The one-dimensional soft-Coulomb model of [Li–H–He]²⁺

Four electrons on a continuous line repel by w(r) = 1/√(r² + 1), in atomic units. Fixed nuclei of charges 3, 1 and 2 at x = −2.25, −0.75 and 2.25 attract each with v(x) = −3/√((x + 2.25)² + 1) − 1/√((x + 0.75)² + 1) − 2/√((x − 2.25)² + 1). E is the lowest singlet, and E′ the lowest triplet. Nuclear repulsion is not included.

Bounds, including those on v, orbital energies and Onsager's cost, are rounded outwards (lower ones down, upper ones up). Gaps and the percentage recovered come from the printed numbers.

Cutting the line at ±11 with Neumann conditions can only lower E, and v ≥ −0.589 outside. With one, two, three or four electrons out there, their repulsion dropped and the rest bounded as below, the energy is at least −8.103 − 0.589 = −8.692, −6.108 − 2 × 0.589 = −7.286, −3.429 − 3 × 0.589 = −5.196 or −4 × 0.589 = −2.356. So a lower bound for |x| < 11 holds on the whole line, up to −8.692.

At the nuclei, v(−2.25) = −3 − 1/√3.25 − 2/√21.25 = −3.989, v(−0.75) = −3/√3.25 − 1 − 2/√10 = −3.297 and v(2.25) = −3/√21.25 − 1/√10 − 2 = −2.967. Inside the cuts, orbitals 1 to 5 have energies of at least −3.429, −2.674, −2.411, −1.895, −1.495. Dropping w gives E ≥ −2 × 3.429 − 2 × 2.674 = −12.206.

Onsager: w is positive definite, so the four electrons with countercharges 1.5, 0.9 and 1.2 at −2.25, −0.75 and 2.25 have energy ≥ 0, self-terms included. In place of their repulsion, v becomes −1.5/√((x + 2.25)² + 1) − 0.1/√((x + 0.75)² + 1) − 0.8/√((x − 2.25)² + 1), at a cost of ½(4 + 1.5² + 0.9² + 1.2²)w(0) + 1.35w(1.5) + 1.08w(3) + 1.8w(4.5) ≤ 5.731. The new levels inside the cuts give E ≥ −2 × 1.317 − 2 × 0.924 − 5.731 = −10.213, recovering 72% of w's effect (about 2.76).

A preliminary trial state gives E ≤ −9.44. Bazley's inequality w ≥ P[P(w + c)⁻¹P]⁻¹P − c holds for any projection P and shift c > 0. If P keeps the orbital products with energy under the cutoff −9.44 + 6c, all others stay at or above −9.44, and a finite matrix gives the bound. Projected singly, the pairs in the orbitals (1,1,2,2), even or odd under exchange, would trade means for harmonic means:
pair | number | ⟨w⟩ | 1/⟨1/(w + 0.1)⟩ − 0.1
(1,1) even | 1 | 0.776 | 0.725
(1,2) odd | 3 | 0.480 − 0.061 ≈ 0.419 | 0.369
(1,2) even | 1 | 0.480 + 0.061 ≈ 0.541 | 0.435
(2,2) even | 1 | 0.559 | 0.451
First order is about −12.206 + 0.776 + 3 × 0.419 + 0.541 + 0.559 ≈ −9.073. The cutoff −8.84 keeps 97 singlets and gives −9.462. The best trial state's main configurations in the first eight orbitals have these uncertified weights.
orbitals | energy | in that matrix's lowest state | in the best trial state
(1,1,2,2) | −2 × 3.429 − 2 × 2.674 = −12.206 | 0.5545 | 0.5531
(1,1,2,3) | −2 × 3.429 − 2.674 − 2.411 = −11.943 | 0.3443 | 0.3439
(1,1,2,4) | −2 × 3.429 − 2.674 − 1.895 = −11.427 | 0.0484 | 0.0479
(1,2,2,3) | −3.429 − 2 × 2.674 − 2.411 = −11.188 | 0.0186 | 0.0180
(1,1,3,3) | −2 × 3.429 − 2 × 2.411 = −11.680 | 0.0064 | 0.0063
(1,1,2,5) | −2 × 3.429 − 2.674 − 1.495 = −11.027 | 0.0052 | 0.0051
(1,2,3,3) | −3.429 − 2.674 − 2 × 2.411 = −10.925 | 0.0040 | 0.0041
all others | – | 0.0186 | 0.0216

Rayleigh–Ritz with walls at ±11 gives upper bounds, and gaps are relative to w's effect, 2.76.
c | cutoff | Neumann states | lower | upper | gap | time
0.1 | −8.84 | 97 | −9.462 | −9.449 | 0.47% | 0.10 s
0.3 | −7.64 | 300 | −9.4549 | −9.4504 | 0.16% | 0.19 s
0.5 | −6.44 | 755 | −9.4528 | −9.4508 | 0.072% | 0.52 s
So −9.4528 ≤ E ≤ −9.4508. The trial state has ⟨Σw⟩ ≈ 2.55 and largest natural occupations 1.992, 1.945, 0.053, 0.007, with 1.622, 0.853 and 1.525 electrons nearest to x = −2.25, −0.75 and 2.25.

The same method encloses the other state.
state | bound without w (inside the cuts) | main orbitals and weight | lower | upper | minus E
lowest triplet | −11.943 | (1,1,2,3), 85% | −9.2466 | −9.2444 | [0.2042, 0.2084]

Moving the three nuclei gives:
spacings | nuclear repulsion | that plus E | E′ − E
0.5, 2 | 3w(0.5) + 2w(2) + 6w(2.5) = 5.8061 | [−5.1493, −5.1467] | [0.4520, 0.4574]
1, 2.5 | 3w(1) + 2w(2.5) + 6w(3.5) = 4.5124 | [−5.6276, −5.6255] | [0.3156, 0.3234]
1.5, 3 | 3w(1.5) + 2w(3) + 6w(4.5) = 3.59814 | [−5.8547, −5.8526] | [0.2042, 0.2084]
2, 3.5 | 3w(2) + 2w(3.5) + 6w(5.5) = 2.9644 | [−5.9391, −5.9347] | [0.1207, 0.1299]
3, 4.5 | 3w(3) + 2w(4.5) + 6w(7.5) = 2.1755 | [−5.9695, −5.9648] | [0.0318, 0.0441]
The total falls at each step outwards.